BC₃²²⁺ as a kite: a two-sided bound from Temple's inequality, with the next level bounded by Sturmians

An electron moves around these fixed nuclei, with positions (x, y, z) in bohr:
  1: charge 5 at (0.469, 0, 0)
  2: charge 6 at (−0.251, 0, 0)
  3: charge 6 at (−0.011, 0.24, 0)
  4: charge 6 at (−0.011, −0.24, 0)
E is the ground-state energy. In atomic units, without the constant repulsion between the nuclei, H = −∇²/2 + V, where V is the sum over the nuclei of −(charge)/(distance from the nucleus). Write Δ for ∇².
A variational calculation with many Gaussians gives E ≈ −65.86 (computed). It guides the search, but the proof does not rely on it. The task is to bound E from both sides, without a basis set. Proved bounds are rounded outwards at each step, and the window comes from the printed bounds.

Let E₁ be the next level among states that are even in y and z, as the lowest one is. On these states (H − E)(H − E₁) ≥ 0, as no level lies between. For a trial state with mean ⟨H⟩ < E₁ and variance σ² = ⟨H²⟩ − ⟨H⟩², that gives
  ⟨H⟩ − σ²/(E₁ − ⟨H⟩) ≤ E ≤ ⟨H⟩ (Temple's inequality).
E₁ may be replaced by a proved lower bound that is still above ⟨H⟩, but not by a variational estimate, which is too high. So first bound E₁ from below.

Let T = (k² − ∇²)/2. By the Birman–Schwinger principle, H has as many levels below −k²/2 as −kT⁻¹V has eigenvalues above k. For one nucleus of charge Z, that operator's eigenvalues are Z/n, and its eigenfunctions are the Sturmians of shell n, which are hydrogen-like orbitals that all have the exponent k. Keep the shells n ≤ N on each nucleus, and raise its other eigenvalues to Z/(N + 1). In the inner product ⟨f|T|g⟩, that gives
  −kT⁻¹V ≤ C + F,
where the number C is the sum of Z/(N + 1) over the nuclei, and F is the sum of Z(1/n − 1/(N + 1)) times the projection on each shell that is kept. F has finite rank, so its eigenvalues are those of a small matrix of the Sturmians' overlaps. These are polynomials times exponentials, such as (1 + kR) exp(−kR) for two 1s Sturmians a distance R apart. If C plus F's second largest eigenvalue on these states is at most k, then E₁ ≥ −k²/2. Each step tries one more shell on each group of nuclei, up to N = 3, and keeps the best if it gains enough. Here are the smallest such k, rounded up, as shells are added, where N is listed for the groups of nuclei {1}, {2} and {3, 4}:
  N | size of the matrix | C | k | F's two largest eigenvalues | −k²/2, rounded down
  1, 1, 1 | 3 | 11.500 | 14.4 | 3.201, 2.823 | −103.7
  2, 1, 1 | 5 | 10.667 | 13.9 | 3.336, 3.230 | −96.7
  1, 2, 1 | 5 | 10.500 | 13.6 | 4.076, 3.056 | −92.5
  1, 1, 2 | 6 | 9.500 | 12.6 | 4.221, 3.067 | −79.4 (kept)
  2, 1, 2 | 8 | 8.667 | 12.1 | 4.295, 3.341 | −73.3
  1, 2, 2 | 8 | 8.500 | 12.3 | 4.728, 3.723 | −75.7
  1, 1, 3 | 12 | 8.500 | 12 | 4.923, 3.491 | −72.0 (kept)
  2, 1, 3 | 14 | 7.667 | 11.3 | 5.110, 3.529 | −63.9 (kept)
  1, 2, 3 | 14 | 7.500 | 11.6 | 5.588, 4.066 | −67.3
  3, 1, 3 | 18 | 7.250 | 11.2 | 5.216, 3.875 | −62.8
  2, 2, 3 | 16 | 6.667 | 10.8 | 5.908, 4.065 | −58.4 (kept)
  3, 2, 3 | 20 | 6.250 | 10.5 | 6.122, 4.159 | −55.2 (kept)
  2, 3, 3 | 20 | 6.167 | 10.6 | 6.438, 4.413 | −56.2
  3, 3, 3 | 24 | 5.750 | 10.3 | 6.669, 4.509 | −53.1 (kept)
At k = 10.3, the condition was verified in interval arithmetic, which proves E₁ ≥ −53.1.

Terms that are alike share a coefficient, and are written as sums:
  Σ is over all the nuclei
  Σ_B is over nucleus 2
  Σ_C is over nuclei 3 and 4
  Σ_K is over the pairs (2, 3) and (2, 4), 0.34 apart
  Σ_M is over the pairs (1, 3) and (1, 4), 0.54 apart
  Σ_N is over the pair (1, 2), 0.72 apart
  Σ_T is over the triple (2, 3, 4)
  Σ_U is over the triple (1, 3, 4)
Inside a sum, a, b and d are the electron's distances from the first, second and third nucleus. So |∇a| = 1 and Δa = 2/a, and c = ∇a·∇b is the cosine of the angle between the directions to the two nuclei. Also r² = x² + y² + z².

Now take ψ = P, with P a combination of Slater-like functions, so that Hψ = VP − ΔP/2. The variance is the mean square of Hψ/ψ − ⟨H⟩, the deviation of the local energy. The tables of regions show where that is large, but do not steer the search. Each round scans a fixed list of functions, with exponents and constants sized from the variational calculation, skipping any that are nearly combinations of those in use. Of the candidates that do not raise ⟨H⟩ too far, it keeps the one that gives the least σ². The others shown are sampled afterwards, favouring a low σ² or ⟨H⟩ but leaving out near-ties with the one kept. These rounds are only computed, and the last state is then treated rigorously.

Using the computed E, draw an exponent at random near 0.9√(−2E), and round it. Start with equal orbitals on all the nuclei, P = Σ(exp(−11a)).
Then ⟨H⟩ ≈ −52.73 and σ² ≈ 2700. As ⟨H⟩ is above −53.1, this gives no lower bound yet.

Round 1. The variance comes from these regions:
  region | probability | share of σ² | mean deviation there
  within 0.1 of nucleus 1 | 7% | 34% | 70
  within 0.1 of nucleus 2 | 9% | 16% | 27
  within 0.1 of nucleus 3 or 4 | 16% | 35% | 35
  in between | 64% | 14% | −20
  over 0.3 from every nucleus | 4% | 1% | −25
Some of the candidates have these Laplacians:
  f = Σ_N((a² − b²) exp(−30a)), Δf = Σ_N((−180a + 60b²/a + 900a² − 900b² + 120bc) exp(−30a)).
  f = Σ_N(a exp(−11b)), Δf = Σ_N((2/a − 22a/b + 121a − 22c) exp(−11b)).
  f = Σ_N((a + b)² exp(−5.5a − 5.5b)), Δf = Σ_N((4(a + b)/a − 11(a + b)²/a + 4(a + b)/b − 11(a + b)²/b + 4(1 + c) − 44(1 + c)(a + b) + 60.5(1 + c)(a + b)²) exp(−5.5a − 5.5b)).
  f = Σ_N(exp(−2.2a − 8.8b)), Δf = Σ_N((−4.4/a − 17.6/b + 4.84(17 + 8c)) exp(−2.2a − 8.8b)).
With the coefficients that minimize σ² for each of the 90 candidates, the results include:
  function | its coefficient | ⟨H⟩ | σ²
  Σ_N((a² − b²) exp(−30a)) | 0.62 | −54.00 | 2080
  Σ_N(a exp(−11b)) | 1.8 | −54.19 | 2560
  Σ_T((a + b + d) exp(−3.7a − 3.7b − 3.7d)) | 34 | −65.31 | 72.3
  Σ_N((a + b)² exp(−5.5a − 5.5b)) | 120 | −59.68 | 141
  Σ_N(exp(−2.2a − 8.8b)) | 74 | −59.37 | 736
Keep Σ_T((a + b + d) exp(−3.7a − 3.7b − 3.7d)). Rounded, P = Σ(exp(−11a)) + 30 Σ_T((a + b + d) exp(−3.7a − 3.7b − 3.7d)).
Then ⟨H⟩ ≈ −65.3 and σ² ≈ 74. Temple's correction is about 74/12 ≈ 6.2.

Round 2. The variance comes from these regions:
  region | probability | share of σ² | mean deviation there
  within 0.1 of nucleus 1 | 1% | 62% | 60
  within 0.1 of nucleus 2 | 6% | 17% | −12
  within 0.1 of nucleus 3 or 4 | 8% | 4% | −6
  in between | 76% | 13% | 0.6
  over 0.3 from every nucleus | 9% | 4% | 4
Some of the candidates have these Laplacians:
  f = Σ_M((a − b)² exp(−5.5a − 5.5b)), Δf = Σ_M((4(a − b)/a − 11(a − b)²/a − 4(a − b)/b − 11(a − b)²/b + 4(1 − c) + 60.5(1 + c)(a − b)²) exp(−5.5a − 5.5b)).
  f = Σ_N((a − b) exp(−11a)), Δf = Σ_N((2/a − 2/b − 44 + 22b/a + 121a − 121b + 22c) exp(−11a)).
  f = Σ_M(b² exp(−11a)), Δf = Σ_M((6 − 22b²/a + 121b² − 44bc) exp(−11a)).
  f = Σ_K(ab exp(−5.5a − 5.5b)), Δf = Σ_K((2a/b + 2b/a − 11a(2 + c) − 11b(2 + c) + 2c + 60.5ab(1 + c)) exp(−5.5a − 5.5b)).
  f = Σ_M(exp(−8.8a − 2.2b)), Δf = Σ_M((−17.6/a − 4.4/b + 4.84(17 + 8c)) exp(−8.8a − 2.2b)).
With the coefficients that minimize σ² for each of the 89 candidates, the results include:
  function | its coefficient | ⟨H⟩ | σ²
  Σ_M((a − b)² exp(−5.5a − 5.5b)) | −26 | −65.49 | 37.9
  Σ_N((a − b) exp(−11a)) | 1.1 | −65.65 | 20.5
  Σ_M(b² exp(−11a)) | −1.5 | −65.58 | 26.9
  Σ_K(ab exp(−5.5a − 5.5b)) | −120 | −65.36 | 34.1
  Σ_M(exp(−8.8a − 2.2b)) | −1.6 | −65.39 | 36.4
Keep Σ_N((a − b) exp(−11a)). Rounded, P = Σ(exp(−11a)) + 24 Σ_T((a + b + d) exp(−3.7a − 3.7b − 3.7d)) + 1.1 Σ_N((a − b) exp(−11a)).
Then ⟨H⟩ ≈ −65.6 and σ² ≈ 21. Temple's correction is about 21/13 ≈ 1.6.

Round 3. The variance comes from these regions:
  region | probability | share of σ² | mean deviation there
  within 0.1 of nucleus 1 | under 0.5% | 2% | 15
  within 0.1 of nucleus 2 | 7% | 29% | −9
  within 0.1 of nucleus 3 or 4 | 8% | 23% | −2
  in between | 76% | 34% | 0.4
  over 0.3 from every nucleus | 9% | 12% | 4
Some of the candidates have these Laplacians:
  f = Σ_B(a² exp(−11a)), Δf = Σ_B((6 − 66a + 121a²) exp(−11a)).
  f = exp(−11√(0.1 + r²)), Δf = (121r²/(0.1 + r²) + 11r²/((0.1 + r²)√(0.1 + r²)) − 33/√(0.1 + r²)) exp(−11√(0.1 + r²)).
  f = Σ_K(exp(−8.8a − 2.2b)), Δf = Σ_K((−17.6/a − 4.4/b + 4.84(17 + 8c)) exp(−8.8a − 2.2b)).
  f = Σ_K(exp(−5.5a − 5.5b)), Δf = Σ_K((−11/a − 11/b + 60.5(1 + c)) exp(−5.5a − 5.5b)).
With the coefficients that minimize σ² for each of the 88 candidates, the results include:
  function | its coefficient | ⟨H⟩ | σ²
  Σ_B(a² exp(−11a)) | −25 | −65.73 | 12.5
  exp(−11√(0.1 + r²)) | no gain (meaning under about 1%)
  Σ_K(exp(−8.8a − 2.2b)) | 0.77 | −65.67 | 12.1
  Σ_U(abd exp(−3.7a − 3.7b − 3.7d)) | no gain
  Σ_K(exp(−5.5a − 5.5b)) | 2.8 | −65.72 | 11.4
Keep Σ_K(exp(−5.5a − 5.5b)). Rounded, P = Σ(exp(−11a)) + 21 Σ_T((a + b + d) exp(−3.7a − 3.7b − 3.7d)) + 1.1 Σ_N((a − b) exp(−11a)) + 3 Σ_K(exp(−5.5a − 5.5b)).
Then ⟨H⟩ ≈ −65.72 and σ² ≈ 11. Temple's correction is about 11/13 ≈ 0.85.

Round 4. The variance comes from these regions:
  region | probability | share of σ² | mean deviation there
  within 0.1 of nucleus 1 | under 0.5% | 2% | 15
  within 0.1 of nucleus 2 | 8% | 16% | −4.2
  within 0.1 of nucleus 3 or 4 | 8% | 28% | within ±0.5
  in between | 76% | 48% | 0.2
  over 0.3 from every nucleus | 8% | 6% | 1.9
Some of the candidates have these Laplacians:
  f = Σ_M((b² − a²) exp(−20b)), Δf = Σ_M((40a²/b − 120b − 400a² + 80ac + 400b²) exp(−20b)).
  f = Σ_K(exp(−15a − 15b)), Δf = Σ_K((−30/a − 30/b + 450 + 450c) exp(−15a − 15b)).
  f = Σ_B(a² exp(−20a)), Δf = Σ_B((6 − 120a + 400a²) exp(−20a)).
  f = Σ_K((a² − b²) exp(−20a)), Δf = Σ_K((−120a + 40b²/a + 400a² − 400b² + 80bc) exp(−20a)).
  f = Σ_M((b − a) exp(−11b)), Δf = Σ_M((−2/a + 2/b − 44 + 22a/b − 121a + 121b + 22c) exp(−11b)).
With the coefficients that minimize σ² for each of the 87 candidates, the results include:
  function | its coefficient | ⟨H⟩ | σ²
  Σ_M((b² − a²) exp(−20b)) | 0.57 | −65.768 | 5.82
  Σ_K(exp(−15a − 15b)) | −6.4 | −65.717 | 10.9
  Σ_B(a² exp(−20a)) | −23 | −65.718 | 10.8
  Σ_K((a² − b²) exp(−20a)) | −0.48 | −65.714 | 10.2
  Σ_M((b − a) exp(−11b)) | 0.49 | −65.751 | 6.57
Keep Σ_M((b² − a²) exp(−20b)). Rounded, P = Σ(exp(−11a)) + 17 Σ_T((a + b + d) exp(−3.7a − 3.7b − 3.7d)) + 1.1 Σ_N((a − b) exp(−11a)) + 2 Σ_K(exp(−5.5a − 5.5b)) + 0.6 Σ_M((b² − a²) exp(−20b)).
Then ⟨H⟩ ≈ −65.76 and σ² ≈ 6.0. Temple's correction is about 6.0/13 ≈ 0.46.

Round 5. The variance comes from these regions:
  region | probability | share of σ² | mean deviation there
  within 0.1 of nucleus 1 | under 0.5% | 9% | 20
  within 0.1 of nucleus 2 | 8% | 16% | −2.1
  within 0.1 of nucleus 3 or 4 | 8% | 4% | −0.5
  in between | 76% | 59% | 0.1
  over 0.3 from every nucleus | 8% | 12% | 1.8
Some of the candidates have these Laplacians:
  f = Σ_M(exp(−2.2a − 8.8b)), Δf = Σ_M((−4.4/a − 17.6/b + 4.84(17 + 8c)) exp(−2.2a − 8.8b)).
  f = x exp(−20√(0.05 + r²)), Δf = (400r²x/(0.05 + r²) + 20r²x/((0.05 + r²)√(0.05 + r²)) − 100x/√(0.05 + r²)) exp(−20√(0.05 + r²)).
  f = exp(−20√(0.05 + r²)), Δf = (400r²/(0.05 + r²) + 20r²/((0.05 + r²)√(0.05 + r²)) − 60/√(0.05 + r²)) exp(−20√(0.05 + r²)).
  f = Σ_K(exp(−11a − 5.5b)), Δf = Σ_K((−22/a − 11/b + 151.25 + 121c) exp(−11a − 5.5b)).
  f = Σ_B(a³ exp(−11a)), Δf = Σ_B((12a − 88a² + 121a³) exp(−11a)).
With the coefficients that minimize σ² for each of the 86 candidates, the results include:
  function | its coefficient | ⟨H⟩ | σ²
  Σ_M(exp(−2.2a − 8.8b)) | 0.75 | −65.802 | 4.80
  x exp(−20√(0.05 + r²)) | 18 | −65.771 | 5.73
  Σ_B(a² exp(−11a)) | −12 | −65.796 | 4.18
  exp(−20√(0.05 + r²)) | 2.6 | −65.773 | 5.67
  Σ_K(exp(−11a − 5.5b)) | no gain
  Σ_B(a³ exp(−11a)) | −21 | −65.785 | 4.97
Keep Σ_B(a² exp(−11a)). Rounded, P = Σ(exp(−11a)) + 20 Σ_T((a + b + d) exp(−3.7a − 3.7b − 3.7d)) + 1.1 Σ_N((a − b) exp(−11a)) + 1.6 Σ_K(exp(−5.5a − 5.5b)) + 0.5 Σ_M((b² − a²) exp(−20b)) − 10 Σ_B(a² exp(−11a)).
Then ⟨H⟩ ≈ −65.79 and σ² ≈ 4.3. Temple's correction is about 4.3/13 ≈ 0.33.

Round 6. The variance comes from these regions:
  region | probability | share of σ² | mean deviation there
  within 0.1 of nucleus 1 | under 0.5% | 11% | 18
  within 0.1 of nucleus 2 | 8% | 6% | −0.9
  within 0.1 of nucleus 3 or 4 | 8% | 3% | −0.8
  in between | 76% | 66% | within ±0.05
  over 0.3 from every nucleus | 8% | 14% | 1.1
Some of the candidates have these Laplacians:
  f = z² exp(−11√(0.05 + r²))/(0.05 + r²), Δf = (2/(0.05 + r²) − 77z²/((0.05 + r²)√(0.05 + r²)) − 14z²/(0.05 + r²)² + 121r²z²/(0.05 + r²)² + 55r²z²/((0.05 + r²)²√(0.05 + r²)) + 8r²z²/(0.05 + r²)³) exp(−11√(0.05 + r²)).
  f = z² exp(−11√(0.1 + r²))/(0.1 + r²), Δf = (2/(0.1 + r²) − 77z²/((0.1 + r²)√(0.1 + r²)) − 14z²/(0.1 + r²)² + 121r²z²/(0.1 + r²)² + 55r²z²/((0.1 + r²)²√(0.1 + r²)) + 8r²z²/(0.1 + r²)³) exp(−11√(0.1 + r²)).
  f = exp(−20√(0.1 + r²)), Δf = (400r²/(0.1 + r²) + 20r²/((0.1 + r²)√(0.1 + r²)) − 60/√(0.1 + r²)) exp(−20√(0.1 + r²)).
  f = Σ_K(exp(−5.5a − 5.5b)/(a + b)), Δf = Σ_K((−11/(a(a + b)) − 11/(b(a + b)) + 60.5(1 + c)/(a + b) − 2/(a(a + b)²) − 2/(b(a + b)²) + 22(1 + c)/(a + b)² + 4(1 + c)/(a + b)³) exp(−5.5a − 5.5b)).
With the coefficients that minimize σ² for each of the 85 candidates, the results include:
  function | its coefficient | ⟨H⟩ | σ²
  z² exp(−11√(0.05 + r²))/(0.05 + r²) | −2.4 | −65.816 | 3.20
  z² exp(−11√(0.1 + r²))/(0.1 + r²) | −9.8 | −65.820 | 2.98
  exp(−20√(0.1 + r²)) | no gain
  Σ_K(exp(−5.5a − 5.5b)/(a + b)) | no gain
Keep z² exp(−11√(0.1 + r²))/(0.1 + r²). Rounded, P = Σ(exp(−11a)) + 21 Σ_T((a + b + d) exp(−3.7a − 3.7b − 3.7d)) + 1.1 Σ_N((a − b) exp(−11a)) + 1.2 Σ_K(exp(−5.5a − 5.5b)) + 0.5 Σ_M((b² − a²) exp(−20b)) − 12 Σ_B(a² exp(−11a)) − 10z² exp(−11√(0.1 + r²))/(0.1 + r²).
Then ⟨H⟩ ≈ −65.82 and σ² ≈ 3.1. Temple's correction is about 3.1/13 ≈ 0.24.

Round 7. The variance comes from these regions:
  region | probability | share of σ² | mean deviation there
  within 0.1 of nucleus 1 | under 0.5% | 17% | 18
  within 0.1 of nucleus 2 | 8% | 7% | −0.6
  within 0.1 of nucleus 3 or 4 | 8% | 5% | −0.5
  in between | 77% | 59% | 0.1
  over 0.3 from every nucleus | 7% | 12% | −0.6
Some of the candidates have these Laplacians:
  f = Σ_C(exp(−11a)/(0.5 + a)), Δf = Σ_C((−22/(a(0.5 + a)) + 121/(0.5 + a) − 2/(a(0.5 + a)²) + 22/(0.5 + a)² + 2/(0.5 + a)³) exp(−11a)).
  f = Σ_N((a + b) exp(−5.5a − 5.5b)), Δf = Σ_N((2/a − 11(a + b)/a + 2/b − 11(a + b)/b − 22(1 + c) + 60.5(1 + c)(a + b)) exp(−5.5a − 5.5b)).
With the coefficients that minimize σ² for each of the 84 candidates, the results include:
  function | its coefficient | ⟨H⟩ | σ²
  Σ_M(exp(−2.2a − 8.8b)) | 0.48 | −65.828 | 2.58
  Σ_C(exp(−11a)/(0.5 + a)) | no gain
  Σ_N((a + b) exp(−5.5a − 5.5b)) | 2.2 | −65.823 | 2.87
  Σ_K(ab exp(−5.5a − 5.5b)) | 3.1 | −65.820 | 2.94
  Σ_M((a − b)² exp(−5.5a − 5.5b)) | −4.6 | −65.822 | 2.51
Keep Σ_M((a − b)² exp(−5.5a − 5.5b)). Rounded, P = Σ(exp(−11a)) + 20 Σ_T((a + b + d) exp(−3.7a − 3.7b − 3.7d)) + Σ_N((a − b) exp(−11a)) + Σ_K(exp(−5.5a − 5.5b)) + 0.44 Σ_M((b² − a²) exp(−20b)) − 10 Σ_B(a² exp(−11a)) − 10z² exp(−11√(0.1 + r²))/(0.1 + r²) − 5 Σ_M((a − b)² exp(−5.5a − 5.5b)).
Then ⟨H⟩ ≈ −65.82 and σ² ≈ 2.6. Temple's correction is about 2.6/13 ≈ 0.20.
One more round still finds a gain, but only seven rounds were planned, so stop here.

For the last state kept, integration with interval arithmetic on boxes, with separate bounds at the nuclei and far away, gives −65.840 ≤ ⟨H⟩ ≤ −65.807 and σ² ≤ 2.64. Temple's correction is at most 2.64/12.7 ≤ 0.208, which proves −66.048 ≤ E ≤ −65.807, a window of 0.24.